TM gap above band 1 of a hexagonal photonic crystal of round rods, with plane group p6mm

Light in the plane of an infinite crystal obeys −∇²E = (2πν)² εE, for the field perpendicular to the plane, where ν is 1 over the vacuum wavelength. The cell is spanned by two unit vectors 120° apart. With centres in fractional coordinates, ε = 12 in a disc of radius 0.17 centred at (0, 0); and ε = 1 elsewhere. Bound max ν₁(k) and min ν₂(k) over the Brillouin zone.

Bounds, including that on |k|, are rounded outwards (lower ones down, upper ones up). So are the percentages that bound gap/midgap, which come from the printed bounds on ν.

Wave vectors are listed in the reciprocal basis, so exp(2πi G·r) is periodic for integers G = (h, j), and |G|² = (4/3)[h² + hj + j²]. The discs fill f = π×0.17²/(√3/2) ≈ 0.1048 of the cell. So ε has mean 2.153 and Fourier coefficients 11 × f F S, where F = 2J₁(x)/x at x = 2π|G| × radius, and S is the mean of exp(−2πi G·r) over the centres. These are the first few, with each entry calculated from unrounded values:

G | G² | x | F | S | coefficient
(1, 0) | 4/3 | 1.23 | 0.822 | 1 | 0.947
(1, 1) | 4 | 2.14 | 0.528 | 1 | 0.609
(2, 0) | 16/3 | 2.47 | 0.410 | 1 | 0.472
(2, 1) | 28/3 | 3.26 | 0.144 | 1 | 0.167
(3, 0) | 12 | 3.70 | 0.029 | 1 | 0.034
(2, 2) | 16 | 4.27 | −0.076 | 1 | −0.088
(3, 1) | 52/3 | 4.45 | −0.097 | 1 | −0.112

Write [g] for a function's matrix in the kept plane waves. Ritz's method, with [ε], gives upper bounds. By Cauchy–Schwarz, multiplication by a positive g is at least the operator that is [1/g]⁻¹ on those waves and 0 on the rest. Apply that to g = c − ε, with a constant c > 12. The omitted waves then decouple and see ε = c. So replacing [ε] by c − [1/g]⁻¹ gives lower bounds, so long as each omitted wave has |k + G|² ≥ cν².

For example, at k = (1/2, 0) keep the two waves with |k + G|² = 1/3, the next having 1. The better standing wave puts 0.1048 + 0.0861 of its square in the discs, so ν₁² ≤ (1/3)/(0.1909×12 + 0.8091×1), or ν₁ ≤ 0.328. For ν = 0.241, c ≈ 17.22, and the replacement's larger eigenvalue is c − 1/(0.1909×0.19157 + 0.8091×0.061652) ≈ 5.653, at most |k|²/ν² ≈ 5.739. So ν₁ ≥ 0.241 there.

Symmetry and time reversal leave 1/12 of the zone, a triangle with corners Γ = (0, 0), M = (1/2, 0) and K = (1/3, 1/3). There |k| ≤ 0.6667, so c = (least omitted |G| − 0.6667)²/0.63², rounded down, serves up to ν = 0.63. Where a coarse search puts the edges:

waves | next G² | c | ν₁ at K | ν₂ at M | time
13 | 16/3 | 6.79 | ≤ 0.307, no lower bound | ≤ 0.512, no lower bound | 3 ms
43 | 52/3 | 30.8 | [0.2949, 0.3011] | [0.486, 0.497] | 8 ms
121 | 48 | 98.7 | [0.29990, 0.30084] | [0.4933, 0.4950] | 31 ms
349 | 388/3 | 288 | [0.30061, 0.30079] | [0.49438, 0.49468] | 0.3 s

With 349 waves, the symmetry points and corners have:

k | vacuum ν² | ν₁ | ν₂
Γ | 0, 4/3 (×6) | [0.000, 0.001] | [0.593, 0.594]
M | 1/3 (×2) | [0.287, 0.288] | [0.494, 0.495]
K | 4/9 (×3) | [0.300, 0.301] | [0.550, 0.551]

The quadratic form is convex in k. So on a triangle, the top Ritz value in the centre's lowest state is greatest at a corner, and bounds ν₁ from above. Five triangles give ν₁ ≤ 0.3290, as the worst cell keeps the better bound that the same test gave on a larger cell, from which it was cut:

corners | its ν there | bound kept from a larger cell
Γ, (1/4, 0), (1/6, 1/6) | 0.0301, 0.1900, 0.2188 | –
(1/6, 1/6), (1/3, 1/12), K | 0.2350, 0.2636, 0.3420 | 0.3290 on (1/6, 1/6), M, K
(1/4, 0), (1/3, 1/12), (1/6, 1/6) | 0.1898, 0.2686, 0.2124 | –
(1/4, 0), M, (1/3, 1/12) | 0.2098, 0.3167, 0.2613 | –
(1/3, 1/12), M, K | 0.2773, 0.2933, 0.3188 | –

For ν₂, take the lower-bound form, replace it by its tangent in k at the centre, and add a large penalty, of rank one, on its own lowest state there. The least eigenvalue is then at most ν₂², and concave in k, so it's least at a corner. Five triangles give ν₂ ≥ 0.4657:

corners | its ν there
Γ, (1/4, 0), (1/6, 1/6) | 0.5711, 0.5322, 0.5212
(1/6, 1/6), (1/3, 1/12), K | 0.5114, 0.5034, 0.5123
(1/4, 0), (1/3, 1/12), (1/6, 1/6) | 0.5331, 0.5029, 0.5281
(1/4, 0), M, (1/3, 1/12) | 0.5185, 0.4657, 0.5090
(1/3, 1/12), M, K | 0.4953, 0.4788, 0.5229

Now bisect the worst cell repeatedly, each half keeping its parent's bound if that is better.

triangles | max ν₁ ≤ | min ν₂ ≥ | gap/midgap ≥ | time
1 + 1 | 0.3729 | 0.4417 | 16.8% | 74 ms
5 + 5 | 0.3290 | 0.4657 | 34.4% | 0.4 s
20 + 20 | 0.3013 | 0.4941 | 48.4% | 1.7 s
80 + 80 | 0.3008 | 0.4943 | 48.6% | 7.0 s

So 0.3008 < ν < 0.4943 has no TM mode. Conversely ν₁ ≥ 0.30061 at K and ν₂ ≤ 0.49468 at M, which encloses both edges and limits the ratio to 48.9%. Before rounding, the cutoff's uncertainty in those two levels makes up nearly all of the enclosures' combined width. Those two Ritz states hold 90% and 42% of their electric energy where ε = 12.

TE modes fill this gap: band 1 runs from 0 at Γ to above 0.55 at K.

With 151 waves and other sizes:

radius | max ν₁ | min ν₂
0.14 | [0.335, 0.337] | [0.536, 0.538]
0.16 | [0.310, 0.312] | [0.508, 0.511]
0.18 | [0.290, 0.292] | [0.476, 0.479]
0.2 | [0.273, 0.275] | [0.443, 0.446]

Raising ε anywhere lowers every frequency, so 0.337 < ν < 0.443 stays free of TM modes even if each radius errs independently by up to 0.03.